Projector identities for a valence-bond solid on a graph of six sites and six bonds

H is a sum over bonds i–j of polynomials in x = Sᵢ·Sⱼ (ħ = 1). Enclose its lowest eigenvalue E₀ for
  (a) spins 1/2, 2, 1/2, 1, 1, 1, with 2x on 1–2, 2–3; x² + 6x on 2–4, 2–5; x² + 2x on 4–6, 5–6
  (b) spins 1/2, 2, 1/2, 1, 1, 1, with 2x on 1–2, 2–3; x² + 3x on 2–4, 2–5; x² + 2x on 4–6, 5–6
  (c) spins 1/2, 2, 1/2, 1, 1, 1, with 2x on 1–2, 2–3; x² + 4x on 2–4, 2–5; x² + 2x on 4–6, 5–6
  (d) spins 1/2, 2, 1/2, 1, 1, 1, with 2x on 1–2, 2–3; x² + 4x on 2–4, 2–5; x² + 5x on 4–6, 5–6

Bounds are rounded outwards (lower ones down, upper ones up). Percentages come from the rounded numbers as printed.

(a) On a bond of total spin S, x = [S(S+1) − sᵢ(sᵢ+1) − sⱼ(sⱼ+1)]/2, which gives each term's whole spectrum:
bonds | S | x | term
1–2, 2–3 | 3/2, 5/2 | −3/2, 1 | −3, 2
2–4, 2–5 | 1, 2, 3 | −3, −1, 2 | −9, −5, 16
4–6, 5–6 | 0, 1, 2 | −2, −1, 1 | 0, −1, 3
The least values give E₀ ≥ 2·(−3) + 2·(−9) + 2·(−1) = −26.

Following Affleck, Kennedy, Lieb and Tasaki, split each spin s into 2s spins ½, put m singlets on each bond, and symmetrize each site. A bond then has S ≤ sᵢ + sⱼ − m. Expanding this state in coherent states shows that its ⟨x⟩ is (sᵢ + 1)(sⱼ + 1) times the mean of Ωᵢ·Ωⱼ for unit vectors with the weight Π(1 − Ωᵢ·Ωⱼ)ᵐ. On a bond in no loop, that mean is −m/(m + 2). On a loop of L single bonds it is (u + uᴸ⁻¹)/(1 + 3uᴸ), with u = −1/3. In the valence-bond state,
  1–2, 2–3: m = 1 and S ≤ 3/2, so x = −3/2 and the term is −3
  2–4, 2–5: m = 1 and S ≤ 2, so (x + 3)(x + 1) = x² + 4x + 3 vanishes and the term is −3 + 2x, with ⟨x⟩ = 2·3·(−5/14) = −15/7
  4–6, 5–6: m = 1 and S ≤ 1, so (x + 2)(x + 1) = x² + 3x + 2 vanishes and the term is −2 − x, with ⟨x⟩ = 2·2·(−5/14) = −10/7
This gives ⟨H⟩ = 2·(−3) + 2·(−51/7) + 2·(−4/7) = −152/7 ≤ −21.7142.

Hence −26 ≤ E₀ ≤ −21.7142, a gap of 16% of the combined range of the leftover multiples of x (26). Numerically (uncertified) E₀ ≈ −22.7017, so the lower bound has 77% of the slack.

(b) The spectra are
bonds | S | x | term
1–2, 2–3 | 3/2, 5/2 | −3/2, 1 | −3, 2
2–4, 2–5 | 1, 2, 3 | −3, −1, 2 | 0, −2, 10
4–6, 5–6 | 0, 1, 2 | −2, −1, 1 | 0, −1, 3
The least values give E₀ ≥ 2·(−3) + 2·(−2) + 2·(−1) = −12.

In the valence-bond state,
  1–2, 2–3: m = 1 and S ≤ 3/2, so x = −3/2 and the term is −3
  2–4, 2–5: m = 1 and S ≤ 2, so (x + 3)(x + 1) = x² + 4x + 3 vanishes and the term is −3 − x, with ⟨x⟩ = 2·3·(−5/14) = −15/7
  4–6, 5–6: m = 1 and S ≤ 1, so (x + 2)(x + 1) = x² + 3x + 2 vanishes and the term is −2 − x, with ⟨x⟩ = 2·2·(−5/14) = −10/7
This gives ⟨H⟩ = 2·(−3) + 2·(−6/7) + 2·(−4/7) = −62/7 ≤ −8.8571.

Hence −12 ≤ E₀ ≤ −8.8571, a gap of 20% of the combined range of the leftover multiples of x (16). Numerically E₀ ≈ −9.4347, so the lower bound has 82% of the slack.

(c) The spectra are
bonds | S | x | term
1–2, 2–3 | 3/2, 5/2 | −3/2, 1 | −3, 2
2–4, 2–5 | 1, 2, 3 | −3, −1, 2 | −3, −3, 12
4–6, 5–6 | 0, 1, 2 | −2, −1, 1 | 0, −1, 3
The least values give E₀ ≥ 2·(−3) + 2·(−3) + 2·(−1) = −14.

In the valence-bond state,
  1–2, 2–3: m = 1 and S ≤ 3/2, so x = −3/2 and the term is −3
  2–4, 2–5: m = 1 and S ≤ 2, so (x + 3)(x + 1) = x² + 4x + 3 vanishes and the term is −3
  4–6, 5–6: m = 1 and S ≤ 1, so (x + 2)(x + 1) = x² + 3x + 2 vanishes and the term is −2 − x, with ⟨x⟩ = 2·2·(−5/14) = −10/7
This gives ⟨H⟩ = 2·(−3) + 2·(−3) + 2·(−4/7) = −92/7 ≤ −13.1428.

Hence −14 ≤ E₀ ≤ −13.1428, a gap of 14% of the combined range of the leftover multiples of x (6). Numerically E₀ ≈ −13.1680, so the lower bound has 97% of the slack.

(d) The spectra are
bonds | S | x | term
1–2, 2–3 | 3/2, 5/2 | −3/2, 1 | −3, 2
2–4, 2–5 | 1, 2, 3 | −3, −1, 2 | −3, −3, 12
4–6, 5–6 | 0, 1, 2 | −2, −1, 1 | −6, −4, 6
The least values give E₀ ≥ 2·(−3) + 2·(−3) + 2·(−6) = −24.

In the valence-bond state,
  1–2, 2–3: m = 1 and S ≤ 3/2, so x = −3/2 and the term is −3
  2–4, 2–5: m = 1 and S ≤ 2, so (x + 3)(x + 1) = x² + 4x + 3 vanishes and the term is −3
  4–6, 5–6: m = 1 and S ≤ 1, so (x + 2)(x + 1) = x² + 3x + 2 vanishes and the term is −2 + 2x, with ⟨x⟩ = 2·2·(−5/14) = −10/7
This gives ⟨H⟩ = 2·(−3) + 2·(−3) + 2·(−34/7) = −152/7 ≤ −21.7142.

Hence −24 ≤ E₀ ≤ −21.7142, a gap of 19% of the combined range of the leftover multiples of x (12). Numerically E₀ ≈ −21.7778, so the lower bound has 97% of the slack.